Local energies for the spin-1/2 XXZ model on a graph of six sites and seven bonds

The bonds ⟨ij⟩ are 1–2, 2–3, 3–4, 3–5, 4–5, 4–6, 5–6. H = Σ J [Δ SᵢᶻSⱼᶻ − SᵢˣSⱼˣ − SᵢʸSⱼʸ], in the sector whose total Sᶻ is N below its maximum. Enclose the lowest eigenvalue E₀ for
  (a) N = 3; J = 4; Δ = −2
  (b) N = 3; J = 4; Δ = 3
  (c) N = 3; J = 4 on 1–2, 16 on 2–3 and 8 elsewhere; Δ = −1/2

Bounds are rounded outwards (lower ones down, upper ones up). Percentages come from the rounded numbers as printed.

(a) No off-diagonal element is positive, so by Perron–Frobenius some ground state is nonnegative and has every symmetry. Up to the site permutation (4 5), and flipping all spins, the amplitudes (with their weights) are ψ₁ on ↓↓↓↑↑↑ (2), ψ₂ on ↓↓↑↓↑↑ (4), ψ₃ on ↓↓↑↑↑↓ (2), ψ₄ on ↓↑↓↓↑↑ (4), ψ₅ on ↓↑↓↑↑↓ (2), ψ₆ on ↓↑↑↓↓↑ (2), ψ₇ on ↓↑↑↓↑↓ (4). The weight w counts the configurations that share an amplitude. H is symmetric for the squared norm Σ wψ², and ⟨H⟩ = Σ wψ(Hψ)/Σ wψ². On the amplitudes, H acts as
  (Hψ)₁ = −6ψ₁ − 4ψ₂
  (Hψ)₂ = −2ψ₁ − 2ψ₃ − 2ψ₄
  (Hψ)₃ = −4ψ₂ − 2ψ₃ − 2ψ₅
  (Hψ)₄ = −2ψ₂ + 4ψ₄ − 2ψ₅ − 2ψ₆ − 2ψ₇
  (Hψ)₅ = −2ψ₃ − 4ψ₄ + 10ψ₅ − 2ψ₆ − 4ψ₇
  (Hψ)₆ = −4ψ₄ − 2ψ₅ + 6ψ₆ − 4ψ₇
  (Hψ)₇ = −2ψ₄ − 2ψ₅ − 2ψ₆
The row sums are −10, −6, −8, −4, −2, −4, −6, so E₀ ≥ −10 (Gershgorin).

For any positive ψ, the lowest level is a weighted average of the entry-by-entry ratios Hψ/ψ, as the overlap of ψ with that nonnegative ground state shows. So the least ratio is a lower bound (Barta), while ⟨H⟩ is an upper bound. ψ = (2, 1, 1, 1, 1, 1, 1) gives Hψ = (−16, −8, −8, −4, −2, −4, −6), with ratios −8, −8, −8, −4, −2, −4, −6. The least gives E₀ ≥ −8, and ⟨H⟩ = (−64 − 32 − 16 − 16 − 4 − 8 − 24)/(8 + 4 + 2 + 4 + 2 + 2 + 4) = −82/13 ≤ −6.3076.

ψ = (20, 8, 7, 3, 3, 3, 3) gives Hψ = (−152, −60, −52, −22, −14, −12, −18), with ratios of about −7.6, −7.5, −7.43, −7.33, −4.67, −4, −6. The least gives E₀ ≥ −38/5 = −7.6, and ⟨H⟩ = (−6080 − 1920 − 728 − 264 − 84 − 72 − 216)/(800 + 256 + 98 + 36 + 18 + 18 + 36) = −4682/631 ≤ −7.4199.

ψ = (87, 33, 27, 10, 8, 7, 7) gives Hψ = (−654, −248, −202, −70, −56, −42, −50), with ratios of about −7.52, −7.52, −7.48, −7, −7, −6, −7.14. The least gives E₀ ≥ −218/29 ≥ −7.5173, and ⟨H⟩ = (−113796 − 32736 − 10908 − 2800 − 896 − 588 − 1400)/(15138 + 4356 + 1458 + 400 + 128 + 98 + 196) ≤ −7.4916.

Hence −7.5173 ≤ E₀ ≤ −7.4916, a gap of 1.7% of the trial energy's depth below the best unsymmetrized configuration (at −6). Numerically (uncertified) E₀ ≈ −7.4956, so the lower bound has 84% of the slack.

(b) Now
  (Hψ)₁ = 9ψ₁ − 4ψ₂
  (Hψ)₂ = −2ψ₁ − 5ψ₂ − 2ψ₃ − 2ψ₄
  (Hψ)₃ = −4ψ₂ + 3ψ₃ − 2ψ₅
  (Hψ)₄ = −2ψ₂ − 11ψ₄ − 2ψ₅ − 2ψ₆ − 2ψ₇
  (Hψ)₅ = −2ψ₃ − 4ψ₄ − 15ψ₅ − 2ψ₆ − 4ψ₇
  (Hψ)₆ = −4ψ₄ − 2ψ₅ − 9ψ₆ − 4ψ₇
  (Hψ)₇ = −2ψ₄ − 2ψ₅ − 2ψ₆ − 5ψ₇
The row sums are 5, −11, −3, −19, −27, −19, −11, so E₀ ≥ −27.

ψ = (1, 1, 1, 3, 6, 3, 2) gives Hψ = (5, −15, −13, −57, −118, −59, −34), with ratios of about 5, −15, −13, −19, −19.67, −19.67, −17. The least gives E₀ ≥ −59/3 ≥ −19.6667, and ⟨H⟩ = (10 − 60 − 26 − 684 − 1416 − 354 − 272)/(2 + 4 + 2 + 36 + 72 + 18 + 16) = −18.68.

ψ = (1, 2, 2, 8, 17, 9, 5) gives Hψ = (1, −32, −36, −154, −329, −167, −93), with ratios of about 1, −16, −18, −19.25, −19.35, −18.56, −18.6. The least gives E₀ ≥ −329/17 ≥ −19.3530, and ⟨H⟩ = (2 − 256 − 144 − 4928 − 11186 − 3006 − 1860)/(2 + 16 + 8 + 256 + 578 + 162 + 100) = −3563/187 ≤ −19.0534.

ψ = (1, 7, 9, 38, 83, 41, 23) gives Hψ = (−19, −131, −167, −726, −1589, −779, −439), with ratios of about −19, −18.71, −18.56, −19.11, −19.14, −19, −19.09. The least gives E₀ ≥ −1589/83 ≥ −19.1446, and ⟨H⟩ = (−38 − 3668 − 3006 − 110352 − 263774 − 63878 − 40388)/(2 + 196 + 162 + 5776 + 13778 + 3362 + 2116) ≤ −19.1045.

Hence −19.1446 ≤ E₀ ≤ −19.1045, a gap of 0.98% of the trial energy's depth below the best unsymmetrized configuration (at −15). Numerically E₀ ≈ −19.1050, so the lower bound has 99% of the slack.

(c) Now
  (Hψ)₁ = −(7/2)ψ₁ − 8ψ₂
  (Hψ)₂ = −4ψ₁ − (3/2)ψ₂ − 4ψ₃ − 8ψ₄
  (Hψ)₃ = −8ψ₂ + (1/2)ψ₃ − 8ψ₅
  (Hψ)₄ = −8ψ₂ − (1/2)ψ₄ − 4ψ₅ − 4ψ₆ − 2ψ₇
  (Hψ)₅ = −8ψ₃ − 8ψ₄ + (11/2)ψ₅ − 2ψ₆ − 8ψ₇
  (Hψ)₆ = −8ψ₄ − 2ψ₅ + (3/2)ψ₆ − 8ψ₇
  (Hψ)₇ = −2ψ₄ − 4ψ₅ − 4ψ₆ − (9/2)ψ₇
The row sums are −23/2, −35/2, −31/2, −37/2, −41/2, −33/2, −29/2, so E₀ ≥ −41/2.

ψ = (3, 5, 5, 6, 6, 6, 5) gives Hψ = (−101/2, −175/2, −171/2, −101, −107, −91, −165/2), with ratios of about −16.83, −17.5, −17.1, −16.83, −17.83, −15.17, −16.5. The least gives E₀ ≥ −107/6 ≥ −17.8334, and ⟨H⟩ = (−303 − 1750 − 855 − 2424 − 1284 − 1092 − 1650)/(18 + 100 + 50 + 144 + 72 + 72 + 100) = −4679/278 ≤ −16.8309.

ψ = (11, 17, 17, 19, 20, 17, 15) gives Hψ = (−349/2, −579/2, −575/2, −647/2, −332, −573/2, −507/2), with ratios of about −15.86, −17.03, −16.91, −17.03, −16.6, −16.85, −16.9. The least gives E₀ ≥ −579/34 ≥ −17.0295, and ⟨H⟩ = (−3839 − 19686 − 9775 − 24586 − 13280 − 9741 − 15210)/(242 + 1156 + 578 + 1444 + 800 + 578 + 900) ≤ −16.8685.

ψ = (45, 74, 74, 83, 86, 74, 65) gives Hψ = (−1499/2, −1251, −1243, −2807/2, −1451, −1245, −2197/2), with ratios of about −16.66, −16.91, −16.80, −16.91, −16.87, −16.82, −16.9. The least gives E₀ ≥ −2807/166 ≥ −16.9097, and ⟨H⟩ = (−67455 − 370296 − 183964 − 465962 − 249572 − 184260 − 285610)/(4050 + 21904 + 10952 + 27556 + 14792 + 10952 + 16900) ≤ −16.8722.

Hence −16.9097 ≤ E₀ ≤ −16.8722, a gap of 0.28% of the trial energy's depth below the best unsymmetrized configuration (at −7/2). Numerically E₀ ≈ −16.8725, so the lower bound has over 99% of the slack.